What does it cost to align the spins of Tl⁷⁺?

The thallium ion Tl⁷⁺ has 74 electrons and a fixed nucleus, with H = Σᵢ(−½∇ᵢ² − 81/rᵢ) + W (continuum, nonrelativistic, atomic units), where W sums 1/rᵢⱼ over 2701 pairs. Bound the lowest energy E(S) at total spin S = 0, 6, 11, 17, 22, 28, 32, 36 and 37, and compare it with the ground state's, E₀.

Bounds, including those on the percentage cost of full polarization, are rounded outwards (lower ones down, upper ones up). Gaps and percentages come from the printed numbers.

The Hartree–Fock determinant [Xe] 4f¹⁴ 5d⁶ ⁵D gives E₀ ≤ −18949. A multiplet of spin S or more has a component with 37 + S electrons up and 37 − S down, which fill levels separately. Without W, shell n holds n² of each at −3280.5/n²:

S | up, by shell | down, by shell | Σ 1/(2n²) | E(S) ≥
0 | 1 + 4 + 9 + 16 + 7 | 1 + 4 + 9 + 16 + 7 | 107/25 | −28082
6 | 1 + 4 + 9 + 16 + 13 | 1 + 4 + 9 + 16 + 1 | 107/25 | −28082
11 | 1 + 4 + 9 + 16 + 18 | 1 + 4 + 9 + 12 | 847/200 | −27786
17 | 1 + 4 + 9 + 16 + 24 | 1 + 4 + 9 + 6 | 1667/400 | −27343
22 | 1 + 4 + 9 + 16 + 25 + 4 | 1 + 4 + 9 + 1 | 1177/288 | −26814
28 | 1 + 4 + 9 + 16 + 25 + 10 | 1 + 4 + 4 | 139/36 | −25333
32 | 1 + 4 + 9 + 16 + 25 + 14 | 1 + 4 | 133/36 | −24240
36 | 1 + 4 + 9 + 16 + 25 + 18 | 1 | 13/4 | −21324
37 | 1 + 4 + 9 + 16 + 25 + 19 | 0 | 199/72 | −18134

This already excludes S = 37 for the ground state. Smearing the 74 electrons to Gaussians of width s lowers their repulsion, and their difference from a screening charge (charges q shaped like exp(−r²/a²)) has a positive Coulomb energy. Dropping that square gives Onsager's inequality W ≥ Σᵢu(rᵢ) − D, with u(r) = maxₛ[Σq erf(r/√(a² + s²))/r − 1/(√(2π)s)] and D = ΣΣqq′/√(π(a² + a′²)). That leaves independent electrons, whose lowest levels we add up. In −½∇² − 81/r + u with no condition on the spin, (q, a) = (3.7, 0.026), (14.8, 0.096), (32.9, 0.3), (22.2, 0.77) gives D ≤ 7232.16 and, per electron, the lower bounds 1s² −2859.96, 2s² −488.08, 2p⁶ −471.54, 3s² −120.40, 3p⁶ −112.19, 3d¹⁰ −96.46, 4s² −30.24, 4p⁶ −26.58, 4d¹⁰ −19.70, 4f¹⁴ −10.35, 5s² −8.39, 5p⁶ −7.10, 5d⁶ −4.90, so E₀ ≥ −12054.50 − 7232.16 ≥ −19287.

Refitting the screening for each S, and taking a determinant of that spin, brackets each excitation energy:

S | determinant | E(S) ≤ | E(S) ≥ | E(S) − E₀
0 | [Xe] 4f¹⁴ 5d⁶ | −18948 | −19287 | 0 to 339
6 | [Kr] 4d¹⁰ 4f¹⁴ 5s² 5p³ 5d⁵ 6s 6p³ | −18936 | −19272 | 0 to 351
11 | [Kr] 4d¹⁰ 4f¹⁰ 5s 5p³ 5d⁵ 5f⁵ 6s 6p³ | −18898 | −19227 | 0 to 389
17 | [Kr] 4d⁷ 4f⁷ 5s 5p³ 5d⁵ 5f⁷ 6s 6p³ 6d⁴ | −18800 | −19116 | 0 to 487
22 | [Ar] 3d¹⁰ 4s² 4p³ 4d⁵ 4f⁷ 5s 5p³ 5d⁵ 5f⁷ 5g⁴ 6s 6p³ 6d⁵ | −18652 | −18955 | 0 to 635
28 | [Ar] 3d⁵ 4s 4p³ 4d⁵ 4f⁷ 5s 5p³ 5d⁵ 5f⁷ 5g⁹ 6s 6p³ 6d⁵ 7s | −18047 | −18320 | 629 to 1240
32 | [Ne] 3s 3p³ 3d⁵ 4s 4p³ 4d⁵ 4f⁷ 5s 5p³ 5d⁵ 5f⁷ 5g⁹ 6s 6p³ 6d⁵ 6f⁵ | −17487 | −17733 | 1216 to 1800
36 | 1s² 2s 2p³ 3s 3p³ 3d⁵ 4s 4p³ 4d⁵ 4f⁷ 5s 5p³ 5d⁵ 5f⁷ 5g⁹ 6s 6p³ 6d⁵ 6f⁷ 7s 7p | −15362 | −15552 | 3397 to 3925
37 | 1s 2s 2p³ 3s 3p³ 3d⁵ 4s 4p³ 4d⁵ 4f⁷ 5s 5p³ 5d⁵ 5f⁷ 5g⁹ 6s 6p³ 6d⁵ 6f⁷ 7s 7p² | −12404 | −12564 | 6385 to 6883

Here are the certificates for four of these rows. For S = 22, (q, a) = (3.7, 0.026), (13.9, 0.094), (24.9, 0.26), (30.4, 0.92) and D ≤ 6334.53 (the unrounded sum of self-energies near 210, 820, 951, 401 and cross terms near 595, 398, 138, 1413, 516, 893). For S = 28, (q, a) = (3.1, 0.024), (10.5, 0.079), (23.6, 0.25), (35.2, 0.84) and D ≤ 5744.13 (the unrounded sum of self-energies near 160, 557, 889, 588 and cross terms near 445, 329, 147, 1066, 494, 1070). For S = 36, (q, a) = (3.3, 0.026), (11.7, 0.12), (29.4, 0.38), (29.3, 1.1) and D ≤ 4741.20 (the unrounded sum of self-energies near 167, 455, 907, 311 and cross terms near 355, 287, 99.2, 974, 350, 835). For S = 37, (q, a) = (3.4, 0.04), (13.5, 0.14), (29.8, 0.43), (26.3, 1.1) and D ≤ 4535.41 (the unrounded sum of self-energies near 115, 519, 824, 251 and cross terms near 356, 265, 91.7, 1004, 361, 749). Lower bounds on the filled levels:

subshell | S = 22 | S = 28 | S = 36 | S = 37
1s | 1↑ 1↓ −2878.04 | 1↑ 1↓ −2902.59 | 1↑ 1↓ −2972.76 | 1↑ −3008.12
2s | 1↑ 1↓ −506.16 | 1↑ 1↓ −527.75 | 1↑ −574.41 | 1↑ −585.94
2p | 3↑ 3↓ −489.64 | 3↑ 3↓ −512.02 | 3↑ −563.41 | 3↑ −577.48
3s | 1↑ 1↓ −137.31 | 1↑ 1↓ −150.58 | 1↑ −173.57 | 1↑ −177.99
3p | 3↑ 3↓ −129.22 | 3↑ 3↓ −143.21 | 3↑ −167.90 | 3↑ −172.90
3d | 5↑ 5↓ −113.81 | 5↑ −129.66 | 5↑ −157.76 | 5↑ −162.85
4s | 1↑ 1↓ −43.03 | 1↑ −48.46 | 1↑ −58.31 | 1↑ −60.25
4p | 3↑ −39.37 | 3↑ −44.95 | 3↑ −55.29 | 3↑ −57.41
4d | 5↑ −32.57 | 5↑ −38.51 | 5↑ −49.76 | 5↑ −51.86
4f | 7↑ −23.61 | 7↑ −30.11 | 7↑ −41.92 | 7↑ −43.89
5s | 1↑ −14.19 | 1↑ −15.84 | 1↑ −19.81 | 1↑ −20.42
5p | 3↑ −12.60 | 3↑ −14.24 | 3↑ −18.27 | 3↑ −18.92
5d | 5↑ −9.74 | 5↑ −11.35 | 5↑ −15.41 | 5↑ −16.02
5f | 7↑ −6.23 | 7↑ −7.69 | 7↑ −11.40 | 7↑ −11.92
5g | 4↑ −2.95 | 9↑ −3.70 | 9↑ −6.43 | 9↑ −6.89
6s | 1↑ −5.22 | 1↑ −5.76 | 1↑ −6.87 | 1↑ −7.27
6p | 3↑ −4.62 | 3↑ −5.14 | 3↑ −6.17 | 3↑ −6.58
6d | 5↑ −3.61 | 5↑ −4.09 | 5↑ −4.91 | 5↑ −5.31
6f | empty | empty | 7↑ −3.30 | 7↑ −3.67
7s | empty | 1↑ −3.00 | 1↑ −2.99 | 1↑ −3.30
7p | empty | empty | 1↑ −2.72 | 2↑ −3.02

So E(22) ≥ −12619.80 − 6334.53 ≥ −18955, E(28) ≥ −12575.22 − 5744.13 ≥ −18320, E(36) ≥ −10810.73 − 4741.20 ≥ −15552 and E(37) ≥ −8027.77 − 4535.41 ≥ −12564. As −18320 > −18949, every ground state of Tl⁷⁺ has S ≤ 27. S = 22 is not excluded: its determinant is 297 above the best one, but its gap is 303. Between neighbouring rows the bounds prove E(22) < E(28), E(28) < E(32), E(32) < E(36) and E(36) < E(37).

Each gap, split by evaluating the steps in the determinant, against its exchange energy X (uncertified):

S | gap | smearing loss | dropped square | the rest | X | gap/X
0 | 339 | 147 | 189 | 3 | 349 | 0.97
6 | 336 | 146 | 187 | 3 | 348 | 0.97
11 | 329 | 142 | 184 | 3 | 345 | 0.95
17 | 316 | 136 | 178 | 2 | 340 | 0.93
22 | 303 | 129 | 171 | 3 | 338 | 0.90
28 | 273 | 115 | 155 | 3 | 324 | 0.84
32 | 246 | 102 | 141 | 3 | 320 | 0.77
36 | 190 | 76 | 113 | 1 | 296 | 0.64
37 | 160 | 58 | 100 | 2 | 276 | 0.58

From S = 0 to 37 the antiparallel pairs, which no Fermi hole keeps apart, go from 1369 to 0, and the smearing loss from 42% to 21% of X. Full polarization costs between 33.6% and 35.7% of the total binding energy.